Ternary alloy on the checkerboard lattice: how to share the energy among clusters

The infinite checkerboard lattice consists of the integer points (x, y) with x + y odd, with metric R² = x² + y². Only symmetries that also keep the grid of points with x and y both even count. Each site holds an atom X, Y or Z. An X or Y has the energy −μ, and a pair of them has V, labelled by its symmetry class and species. Z has no energy.

class | R² | example | pairs per site
1 | 2 | (1,0) to (0,1) | 2
2 | 4 | (−1,0) to (1,0) | 1

Bound the ground-state energy per site, E₀, for (V₁_XX, V₁_YY, V₁_XY, V₂_XX, V₂_YY, V₂_XY, μ_X, μ_Y) = (12, 6, 11, 6, 8, 2, 18, 24), (4, 4, 3, 1, 2, 2, 13, 14) and (4, 3, 1, 2, 1, 2, 5, 5).

With θ and P the fractions of sites and of ordered pairs that hold those species, the energy per site is E = 2V₁_XX P₁_XX + 2V₁_YY P₁_YY + 4V₁_XY P₁_XY + V₂_XX P₂_XX + V₂_YY P₂_YY + 2V₂_XY P₂_XY − μ_X θ_X − μ_Y θ_Y. If a cluster's energy ε averages to E over its symmetry images, then E₀ ≥ min ε. Equal shares divide each coefficient by the number of such terms in the cluster. Optimized shares, from a linear program, move weight between terms that are congruent under the lattice's symmetries. Consistent marginals also allow differences of congruent products that are not in H, which average to zero too. Every bound is checked exactly on all states. The clusters need not be nested, and a site's letter also stands for its value.

sites | cluster | terms in θ_X, θ_Y, P₁_XX, P₁_YY, P₁_XY, P₂_XX, P₂_YY, P₂_XY | states up to symmetry
4 | a (0,−1), b (−1,0), c (1,0), d (0,1) | 4, 4, 4, 4, 8, 2, 2, 4 | 21
5 | a (0,−1), b (2,−1), c (1,0), d (0,1), e (2,1) | 5, 5, 4, 4, 8, 2, 2, 4 | 81
6 | a (1,0), b (3,0), c (0,1), d (4,1), e (1,2), f (3,2) | 6, 6, 4, 4, 8, 2, 2, 4 | 216
7 | a (0,−1), b (2,−1), c (−1,0), d (1,0), e (3,0), f (0,1), g (2,1) | 7, 7, 8, 8, 16, 4, 4, 8 | 648

The 4-site cluster can be checked by hand. The table below lists its states up to symmetry, with their sums of the terms in θ_X, θ_Y, P₁_XX, P₁_YY, P₁_XY, P₂_XX, P₂_YY, P₂_XY, and their energies.
For (12, 6, 11, 6, 8, 2, 18, 24), equal shares for (θ_X, θ_Y, P₁_XX, P₁_YY, P₁_XY, P₂_XX, P₂_YY, P₂_XY) are (−9/2, −6, 6, 3, 11/2, 3, 4, 1), which gives ε₁ ≥ −19/2.
For (4, 4, 3, 1, 2, 2, 13, 14), equal shares are (−13/4, −7/2, 2, 2, 3/2, 1/2, 1, 1), which gives ε₂ ≥ −13/2.
For (4, 3, 1, 2, 1, 2, 5, 5), equal shares are (−5/4, −5/4, 2, 3/2, 1/2, 1, 1/2, 1), which gives ε₃ ≥ −9/4.

abcd | sums of its terms | 2ε₁ | 4ε₂ | 4ε₃
ZZZZ | 0, 0, 0, 0, 0, 0, 0, 0 | 0 | 0 | 0
ZZZX | 1, 0, 0, 0, 0, 0, 0, 0 | −9 | −13 | −5
ZZZY | 0, 1, 0, 0, 0, 0, 0, 0 | −12 | −14 | −5
ZZXX | 2, 0, 1, 0, 0, 0, 0, 0 | −6 | −18 | −2
ZZXY | 1, 1, 0, 0, 1, 0, 0, 0 | −10 | −21 | −8
ZZYY | 0, 2, 0, 1, 0, 0, 0, 0 | −18 | −20 | −4
ZXXZ | 2, 0, 0, 0, 0, 1, 0, 0 | −12 | −24 | −6
ZXXX | 3, 0, 2, 0, 0, 1, 0, 0 | 3 | −21 | 5
ZXXY | 2, 1, 0, 0, 2, 1, 0, 0 | −2 | −26 | −7
ZXYZ | 1, 1, 0, 0, 0, 0, 0, 1 | −19 | −23 | −6
ZXYX | 2, 1, 1, 0, 1, 0, 0, 1 | −5 | −22 | −1
ZXYY | 1, 2, 0, 1, 1, 0, 0, 1 | −14 | −23 | −3
ZYYZ | 0, 2, 0, 0, 0, 0, 1, 0 | −16 | −24 | −8
ZYYX | 1, 2, 0, 0, 2, 0, 1, 0 | −3 | −25 | −9
ZYYY | 0, 3, 0, 2, 0, 0, 1, 0 | −16 | −22 | −1
XXXX | 4, 0, 4, 0, 0, 2, 0, 0 | 24 | −16 | 20
XXXY | 3, 1, 2, 0, 2, 1, 0, 1 | 15 | −19 | 8
XXYY | 2, 2, 1, 1, 2, 0, 0, 2 | 2 | −18 | 6
XYYX | 2, 2, 0, 0, 4, 1, 1, 0 | 16 | −24 | −6
XYYY | 1, 3, 0, 2, 2, 0, 1, 1 | −1 | −19 | 2
YYYY | 0, 4, 0, 4, 0, 0, 2, 0 | −8 | −16 | 8

For (12, 6, 11, 6, 8, 2, 18, 24), take species Y at (1,0); species X at (1,2); otherwise species Z, with periods (2,2), (2,−2) (4-site √2×√2 cell). Its moments (θ_X, θ_Y, P₁_XX, P₁_YY, P₁_XY, P₂_XX, P₂_YY, P₂_XY) are (1/4, 1/4, 0, 0, 0, 0, 0, 1/4), so E₀ ≤ −19/2. The table gives a lowest state of each cluster under equal shares, and its lower bounds. Gaps, in brackets, are relative to the ordering energy (a uniformly random configuration’s energy minus this one’s), −28/9 + 19/2 = 115/18. Consistent marginals gain nothing over optimized shares on these clusters. An entry “same” repeats the bound to its left.

sites | lowest state | equal | optimized
4 | ZXYZ | −19/2 | same
5 | XXZYY | −74/5 (83%) | −10 (7.8%)
6 | ZYYZZY | −12 (39%) | same
7 | XXZZZYY | −11 (23%) | −19/2

So E₀ = −19/2. On 5 sites equal shares pick XXZYY, which, averaged over the cluster's symmetries, gives ⟨cˣ⟩ = 0 but ⟨aˣ⟩ = 1/2 (aˣ is 1 if a holds X, and otherwise 0), although these are congruent.

For (4, 4, 3, 1, 2, 2, 13, 14), take species Y at (0,1); species Z at (0,3); otherwise species X, with periods (2,2), (2,−2) (4-site √2×√2 cell). Its moments are (1/2, 1/4, 0, 0, 1/4, 1/2, 0, 0), so E₀ ≤ −13/2. Gaps, in brackets, are relative to the ordering energy, −46/9 + 13/2 = 25/18. Consistent marginals gain nothing over optimized shares on these clusters.

sites | lowest state | equal | optimized
4 | ZXXY | −13/2 | same
5 | XXZXX | −47/5 (209%) | −13/2
6 | XXZZXX | −23/3 (84%) | −7 (36%)
7 | XXYZYXX | −111/14 (103%) | −13/2

So E₀ = −13/2.

For (4, 3, 1, 2, 1, 2, 5, 5), take species X at (1,0); species Z at (1,2); otherwise species Y, with periods (2,2), (2,−2) (4-site √2×√2 cell). Its moments are (1/4, 1/2, 0, 0, 1/4, 0, 1/2, 0), so E₀ ≤ −9/4. Gaps, in brackets, are relative to the ordering energy, −5/9 + 9/4 = 61/36. Consistent marginals gain nothing over optimized shares on these clusters.

sites | lowest state | equal | optimized
4 | ZYYX | −9/4 | same
5 | YYZYY | −3 (44%) | −9/4
6 | ZXXZZX | −5/2 (15%) | same
7 | YYXZXYY | −39/14 (32%) | −9/4

So E₀ = −9/4. On 5 sites equal shares pick YYZYY, which gives ⟨cʸ⟩ = 0 but ⟨aʸ⟩ = 1.

The linear programs for the two largest clusters took 0.08 s on 6 sites and 0.2 s on 7 sites.